Sturmian bounds for H₇⁶⁺ as a piece of the face-centred cubic lattice

Nuclei 1–7, each of charge 1, are fixed at (0,0,2), (0,1,1), (0,2,0), (1,1,0), (1,1,2), (2,1,1) and (2,2,2), in units of 2/√2. An electron in ℝ³, at distances r₁, …, r₇ from them, has H = −½Δ − 1/r₁ − … − 1/r₇ in atomic units. We enclose its ground energy E.

Bounds are rounded outwards (lower ones down, upper ones up), and the ratios Mv/v up for E's lower bound and down for its upper one. Gaps and percentages of −E come from the printed bounds.

The point group Cs makes the sites within {2,5}, {3,7} and {4,6} equivalent. The table gives the distances Rᵢⱼ, the potential of the other charges Zⱼ, and ⟨H⟩ (rounded up) in each nucleus's own 1s orbital. Distances, overlaps and matrices are shown rounded, but used unrounded.
site | to 1 | to 2 | to 3 | to 4 | to 5 | to 6 | to 7 | Σ Zⱼ/Rᵢⱼ | 1s energy
1 | 0 | 2 | 4 | 3.46 | 2 | 3.46 | 4 | 2.08 | −2.51
2 | 2 | 0 | 2 | 2 | 2 | 2.83 | 3.46 | 2.64 | −3.02
3 | 4 | 2 | 0 | 2 | 3.46 | 3.46 | 4 | 2.08 | −2.51
4 | 3.46 | 2 | 2 | 0 | 2.83 | 2 | 3.46 | 2.43 | −2.84
Site 2 gives E ≤ −3.02, and merging all 7 units of charge gives E ≥ −24.5.

In the inner product of −½Δ + k²/2, k/rᵢ = Σₙ Pᵢₙ/n, where Pᵢₙ projects on the n² Sturmians of shell n about site i (hydrogen orbitals, all with exponent k). So H ≥ −k²/2 exactly when K = Σ ZᵢPᵢₙ/n is at most k (Birman–Schwinger). Past shell N, replacing 1/n by 1/(N+1) raises K and gives a lower bound on E, while replacing it by 0 gives an upper bound. As Σₙ Pᵢₙ = 1, either leaves a finite matrix.

For N = 1, K ≤ 3.5 + ½Σ ZᵢPᵢ₁, and that sum's nonzero eigenvalues are those of Mᵢⱼ = S(Rᵢⱼ)Zⱼ, with the overlap S(R) = (1+kR)e^(−kR). For a positive v, the top one lies between the least and greatest (Mv)ᵢ/vᵢ (Collatz–Wielandt). At k = 4.1, S(2) = 0.0025 and the rest are under 0.0005. With v = 1 the greatest ratio is 1.011. So K ≤ 3.5 + 1.011/2 ≤ 4.1, and E ≥ −8.405.
For the upper bound, K ≥ Σ ZᵢPᵢ₁. At k = 1.58, S(2) = 0.176, S(2.83) = 0.063, S(3.46) = 0.027 and S(4) = 0.013. Here are M, with its columns summed over equivalent sites, and a v:
M | 1 | 2,5 | 3,7 | 4,6 | v | Mv/v
1 | 1 | 0.353 | 0.026 | 0.054 | 3 | 1.687
2 | 0.176 | 1.176 | 0.204 | 0.239 | 5 | 1.595
3 | 0.013 | 0.204 | 1.013 | 0.204 | 3 | 1.637
4 | 0.027 | 0.239 | 0.204 | 1.176 | 4 | 1.648
So K reaches 1.595 ≥ 1.58, and E ≤ −1.2482.

More shells, with k tuned, give these bounds in interval arithmetic. Only functions invariant under Cs are needed, as the ground state is positive.
N | functions | tail 7/(N+1) | lower | upper | gap/(−E) | time
1 | 4 | 7/2 | −8.02 | −1.28 | 199% | 60 ms
2 | 19 | 7/3 | −4.64 | −1.97 | 79% | 60 ms
3 | 52 | 7/4 | −3.69 | −2.63 | 31% | 60 ms
4 | 110 | 7/5 | −3.48 | −3.08 | 12% | 70 ms
6 | 329 | 1 | −3.414 | −3.362 | 1.5% | 0.3 s
8 | 732 | 7/9 | −3.404 | −3.384 | 0.59% | 1.1 s
11 | 1804 | 7/12 | −3.3995 | −3.3920 | 0.22% | 4.9 s
From N = 6 to 11 the gap falls like N^−3.2. The upper bound passes site 2's −3.02 by N = 4. An uncertified Ritz calculation in 337 Gaussians gives −3.3968.

A cut only misprices the weight beyond it. Here, uncertified, are the N = 11 trial state's weights ⟨Pᵢₙ⟩ in percent, the Gaussians' ⟨1/rᵢ⟩ = −∂E/∂Zᵢ, and the same derivative of the N = 2 lower bound.
site | n=1 | 2 | 3 | 4 | 5 | 6 | n>6 | ⟨1/rᵢ⟩ | at N=2
1 | 2.7 | 9.9 | 25.0 | 32.6 | 19.9 | 6.1 | 3.8 | 0.455 | 1.10
2 | 20.4 | 29.1 | 27.7 | 15.8 | 4.6 | 1.0 | 1.4 | 0.762 | 1.40
3 | 2.1 | 8.0 | 21.0 | 30.0 | 22.6 | 10.2 | 6.1 | 0.424 | 1.07
4 | 9.6 | 20.2 | 29.9 | 25.3 | 10.4 | 2.2 | 2.4 | 0.596 | 1.22
So ⟨−½Δ⟩ ≈ −3.397 + 0.455 + 2×0.762 + 2×0.424 + 2×0.596 ≈ 0.62. Cutting only some sites from 8 shells to 2 drops the lower bound from −3.404 to −3.725 for {3,7} (9.5% of −E), −3.601 for {4,6} (5.8%), −3.540 for {1} (4.0%) and −3.510 for {2,5} (3.1%).

Multiplying every length by t, at N = 8, with the nuclear repulsion U ≥ 8.189/t:
t | E | gap/(−E) | E + U at least
0.25 | [−9.4923, −9.4854] | 0.073% | 23.2
0.5 | [−5.863, −5.852] | 0.19% | 10.5
0.75 | [−4.289, −4.274] | 0.35% | 6.62
1 | [−3.404, −3.384] | 0.59% | 4.78
1.25 | [−2.837, −2.810] | 0.96% | 3.71
1.5 | [−2.444, −2.408] | 1.5% | 3.01
2 | [−1.947, −1.872] | 4.0% | 2.14
E rises with t (Lieb–Simon), so each row's lower bound holds out to the next, starting from −24.5 at t = 0. That keeps E + U above hydrogen's −0.5 for all t ≤ 2.